Bosons with attraction between neighbours on the diamond chain at filling 1

Each site of the infinite diamond chain (each hub A is linked to the next through two B sites, which share a rung) holds any number of bosons, n = b†b. An A site (1/3 of all) has 4 side bonds, and a B site has 2 side bonds and 1 rung bond.
H = −Σ_side K_ij − ½ Σ_rung K_ij − 0.2 Σ_side n_i n_j − 0.1 Σ_rung n_i n_j + Σ u_i, with K_ij = b_i†b_j + h.c. and u = (3/2)n(n − 1).
Bound e, the lowest energy per site at mean density ⟨n⟩ = 1.

Bounds and percentage ranges are rounded outwards (lower ends down, upper ends up). Gaps and other percentages come from the printed numbers.

Anderson's bound writes H as a sum of overlapping cluster Hamiltonians h, each at least its lowest level. A chemical potential handles the density: replacing u by v = u + 1.2n shifts e by 1.2. Each h conserves N = Σ n, so small N can be diagonalized (levels at or near the minimum are rounded down, to certified floors). For the tail of large N, h is bounded by a sum of one-site floors, since ±K_ij ≤ n_i + n_j, and 2n_i n_j ≤ n_i² + n_j².
A side bond, from A to B, has h = −K₁₂ − 0.2n₁n₂ + ¼v₁ + 0.4v₂. On |0, 2⟩, |1, 1⟩, |2, 0⟩ it is [2.16, −√2, 0; −√2, 0.58, −√2; 0, −√2, 1.35]. For N = 0…5 the lowest levels are 0, −0.614, −0.9391, −0.921, −0.556, 0.163. For whole n the floor is 0.275n² − 1.075n ≥ n − 3.9 on A and 0.5n² − 1.12n ≥ n − 2.24 on B, so h ≥ N − 6.14, which is at least −0.14 from N = 6 on.
A rung bond has h = −½K₁₂ − 0.1n₁n₂ + 0.2(v₁ + v₂). On |1, 1⟩, |2, 0⟩ (symmetrized) it is [0.38, −1; −1, 1.08]. For N = 0…3 the lowest levels are 0, −0.26, −0.3295, −0.16. For whole n the floor is 0.25n² − 0.56n ≥ 0.2n − 0.52 on each end, so h ≥ 0.2N − 1.04, which is at least −0.24 from N = 4 on.
So e ≥ −1.2 + 4/3 × (−0.9391) + 1/3 × (−0.3295) ≥ −2.562.

For the star of bonds around an A site, let h be 0.86u + 0.93n at the centre, plus the mean of 1.26u + 1.86n − 3.2K − 0.464n n_centre over its 4 side neighbours. For N = 0…10 the lowest levels are 0, −0.919, −1.522, −1.91, −2.108, −2.1188, −1.94, −1.568, −1.004, −0.249, 0.698. For whole n the floor is 1.058n² − 3.56n ≥ 0.9n − 4.688 on the centre and 0.4145n² − 0.8075n ≥ 0.9n − 1.757 on each of 4 tips, so h ≥ 0.9N − 11.716, which is at least −1.816 from N = 11 on.
For the star of bonds around a B site, let h be 0.28u + 0.42n at the centre, plus the mean of 0.07u + 0.27n − 0.4K − 0.168n n_centre over its 2 side neighbours, plus 0.09u + 0.12n − 0.25K − 0.05n n_centre for its rung neighbour. For N = 0…7 the lowest levels are 0, −0.131, −0.216, −0.269, −0.293, −0.288, −0.255, −0.192, and none is below −0.102 from there to N = 26. For whole n the floor is 0.311n² − 0.65n ≥ 0.15n − 0.489 on the centre, 0.0105n² − 0.1175n ≥ 0.15n − 1.703 on each of 2 tips and 0.11n² − 0.265n ≥ 0.15n − 0.39 on one tip, so h ≥ 0.15N − 4.285, which is at least −0.235 from N = 27 on.
The stars add up to H with u replaced by u + 1.47n, so e ≥ −1.47 + 1/3 × (−2.1188) + 2/3 × (−0.293) ≥ −2.372.

Trial states bound e from above. The best Gutzwiller product of one-site states that was found has probabilities P(0), P(1), … ≈ 0.200, 0.477, 0.265, 0.053, 0.005, <0.001, … with |⟨b⟩| = 1.05 on A, and 0.302, 0.510, 0.168, 0.019, 0.001, <0.001, … with |⟨b⟩| = 0.91 on B. From its unrounded amplitudes, on-site energy 0.9152, neighbours' interaction −0.3143 and hopping −2.8358 give e ≤ −2.234. Products of clusters of 2 sites, holding 1/4 of the side bonds and 1/2 of the rung bonds, give −2.241. Matrix-product states of bond dimension 2, 4, 8 and 12 give −2.285, −2.296, −2.298 and −2.298.

In the table, a cluster's bonds first have equal weights within a class, each with its share of its ends. Then each u, n, K_ij and n_i n_j gets its own weight. The chemical potential is optimized for every entry. Sectors up to the listed N (lower for a row's smaller clusters) are certified one by one, on symmetric states, which hold the lowest level by Perron–Frobenius. A double star is a bond and every bond that touches it. A star's rim is the bonds among its tips. 'With all neighbours' adds every adjacent site, and all bonds among them. An asterisk means that the tail's floor is reached, so a higher N could do better. Gaps from the reweighted bounds to −2.298 are relative to T = 2.85, the size of the hopping energy in the matrix-product state.
clusters | sites | N ≤ | states in the largest sector | e ≥ (equal) | e ≥ (reweighted) | gap | seconds
bonds | 2, 2 | 24 | 25 | −2.561 | −2.557 | 9.1% | 0.3
triangles | 3 | 10 | 36 | −2.463 | −2.463 | 5.8% | 0.08
two triangles on one bond | 4 | 12 | 140 | −2.387 | −2.387 | 3.1% | 0.2
stars | 5, 4 | 32 | 3396 | −2.384 | −2.371* | 2.6% | 4
stars with their rims | 5, 4 | 32 | 8277 | −2.382 | −2.367* | 2.4% | 6
double stars | 6, 4 | 28 | 128248 | −2.369 | −2.348* | 1.8% | 230
triangles with all neighbours | 6 | 18 | 10516 | −2.355 | −2.348 | 1.8% | 3
bonds with all neighbours | 6, 4 | 28 | 69224 | −2.368 | −2.348* | 1.8% | 56

Once averaged over the lattice's symmetries, a state has the same ⟨n⟩, ⟨u⟩ and ⟨K⟩ throughout each class, and reweighting exploits that. The optimum of the equally weighted triangles with all neighbours has these uncertified averages:
part | averages | its best share of the class's u or K
α: 1 A site of degree 4 | ⟨n⟩ = 1.18, ⟨u⟩ = 1.22 | 0.84
β: 2 B sites of degree 3 | ⟨n⟩ = 0.91, ⟨u⟩ = 0.60 | 0.81
γ: 2 B sites of degree 2 | ⟨n⟩ = 0.90, ⟨u⟩ = 0.55 | 0.19
δ: 1 A site of degree 2 | ⟨n⟩ = 1.20, ⟨u⟩ = 1.19 | 0.16
2 side bonds α–β | ⟨K⟩ = 1.93 | 0.50
2 side bonds α–γ | ⟨K⟩ = 1.94 | 0.30
1 rung bond β–β | ⟨K⟩ = 1.69 | 1.00
2 side bonds β–δ | ⟨K⟩ = 1.97 | 0.20
1 rung bond γ–γ | ⟨K⟩ = 1.68 | <0.01
After reweighting, ⟨u⟩ = 1.23 on A sites, ⟨u⟩ = 0.59 on B sites, ⟨K⟩ = 1.94 on side bonds and ⟨K⟩ = 1.68 on rung bonds. Leaving the weights of n, of u or of the bonds unoptimized gives −2.348, −2.351 or −2.354. With all weights free, also making equivalent sites agree on every P(n) up to n = 4 adds nothing visible. At the reweighted optimum (−2.348) the 6-site cluster has N = 6. Thus −2.348 ≤ e ≤ −2.298, and the Gutzwiller bound is too high by 2.2% to 4.0% of T.

With the hopping scaled by s, using reweighted two triangles on one bond:
s | e ≥ | Gutzwiller e ≤ | its largest |⟨b⟩|
1/4 | −0.480 | −0.371 | 0.76
1/2 | −1.013 | −0.889 | 0.97
3/4 | −1.678 | −1.539 | 1.02
5/4 | −3.117 | −2.953 | 1.07
3/2 | −3.857 | −3.684 | 1.08
2 | −5.358 | −5.171 | 1.10
As e is concave in s, the true hopping energy at s = 1 is at least (−5.358 + 2.298)/1 = −3.06 and at most (−2.298 + 1.013)/0.5 = −2.57.